A stack of six layers of electrons and holes

Fermions with the Coulomb interaction fill parallel planes, each with density 1/(πr_s²) and a neutralizing background in that plane, with no tunnelling. In Hartree units, we bound the ground-state energy per particle, ε, for d = 1.5, 4 and 8.

Layer | Height z | Charge | r_s | Flavours | Principal masses
1 | 0 | −1 | 5 | 2 | 1
2 | d | 1 | 4 | 6 | 1
3 | 2d | 1 | 5 | 6 | 1, 2
4 | 3d | −1 | 6 | 6 | 5
5 | 5d | 1 | 6 | 2 | 0.5, 2
6 | 6d | −1 | 4 | 1 | 1

Bounds on ε are rounded outwards (lower ones down, upper ones up). Gaps and the trial's gain come from the printed numbers.

A layer with ν flavours has kinetic energy at least t = 1/(ν m r_s²), and its Fermi sea has the exchange energy −8/(3π√ν r_s), with m the masses' geometric mean and exchange reduced by the ellipse. From above, each layer is independently a sea, a polarized sea or a crystal (a polarized determinant of Gaussians on a triangular lattice). Let x be its share of the particles.

Layer | Share x | t | Exchange | Best state | Kinetic | Potential
1 | 144/938 | 0.02000 | −0.120 | crystal | 0.0504 | −0.1833
2 | 225/938 | 0.01042 | −0.0866 | crystal | 0.0787 | −0.2292
3 | 144/938 | 0.00471 | −0.0688 | crystal | 0.0380 | −0.1836
4 | 100/938 | 0.000926 | −0.0578 | crystal | 0.0154 | −0.1713
5 | 100/938 | 0.01389 | −0.0971 | polarized | 0.0278 | −0.1373
6 | 225/938 | 0.06250 | −0.212 | crystal | 0.0787 | −0.2292
So Σxt = 0.02286 and ε ≤ −0.143.

From below (Onsager, Lieb–Narnhofer), smear each charge of layer i, and its background, over a ball of radius Rᵢ, and let zᵢⱼ be the layers' distances. By Newton's theorem that can only lower repulsion, and leaves attraction alone if Rᵢ + Rⱼ ≤ zᵢⱼ. The smeared energy is positive, once the self-energies 3x/(5R) are added. A sheet's potential is −2πn|z|, so unsmearing the backgrounds costs xᵢ⟨|zᵢⱼ + h − h′| − zᵢⱼ⟩/r_s,j² for each ordered pair of layers, h and h′ being heights in their balls. Within a layer that's 18xR/(35r_s²). For hollow shells 3/5 and 18/35 become 1/2 and 2/3.

d = 1.5 | 1 | 2 | 3 | 4 | 5 | 6
R | 0.67 | 0.83 | 0.82 | 0.68 | 0.61 | 0.89
R/r_s | 0.13 | 0.21 | 0.16 | 0.11 | 0.10 | 0.22
self-energy | 0.13748 | 0.17340 | 0.11233 | 0.09407 | 0.10486 | 0.16171
own background | 0.00212 | 0.00640 | 0.00259 | 0.00104 | 0.00093 | 0.00686
Opposite charges about touch for 1–2 (0.67 + 0.83 ≤ 1.5), 3–4 (0.82 + 0.68 ≤ 1.5) and 5–6 (0.61 + 0.89 ≤ 1.5). The overlap 2–3 costs less than 0.00001. So ε ≥ 0.02286 − 0.78385 − 0.01994 − 0.00001, which certifies −0.781.

d = 4 | 1 | 2 | 3 | 4 | 5 | 6
R | 1.86 | 2.14 | 2.14 | 1.86 | 1.72 | 2.28
R/r_s | 0.37 | 0.54 | 0.43 | 0.31 | 0.29 | 0.57
self-energy | 0.04952 | 0.06725 | 0.04304 | 0.03439 | 0.03719 | 0.06312
own background | 0.00587 | 0.01650 | 0.00676 | 0.00283 | 0.00262 | 0.01758
Opposite charges about touch for 1–2 (1.86 + 2.14 ≤ 4), 3–4 (2.14 + 1.86 ≤ 4) and 5–6 (1.72 + 2.28 ≤ 4). The overlap 2–3 costs less than 0.00001. So ε ≥ 0.02286 − 0.29451 − 0.05216 − 0.00001, which certifies −0.324.

d = 8 | 1 | 2 | 3 | 4 | 5 | 6
R | 4.2 | 3.8 | 4 | 4 | 4.2 | 3.8
R/r_s | 0.84 | 0.95 | 0.80 | 0.67 | 0.70 | 0.95
self-energy | 0.02193 | 0.03787 | 0.02303 | 0.01599 | 0.01523 | 0.03787
own background | 0.01326 | 0.02930 | 0.01263 | 0.00609 | 0.00640 | 0.02930
Opposite charges about touch for 1–2 (4.2 + 3.8 ≤ 8), 3–4 (4 + 4 ≤ 8) and 5–6 (4.2 + 3.8 ≤ 8). No two layers' balls overlap. So ε ≥ 0.02286 − 0.15192 − 0.09698, which certifies −0.227.

ε ≥ | d = 1.5 | d = 4 | d = 8
equal shells | −0.668 (R = 0.75) | −0.292 (R = 2) | −0.231 (R = 3.9)
unequal shells | −0.657 | −0.291 | −0.229
unequal balls | −0.781 | −0.324 | −0.227
best gap/0.166, the trial's gain over Σxt | 310% | 89% | 51%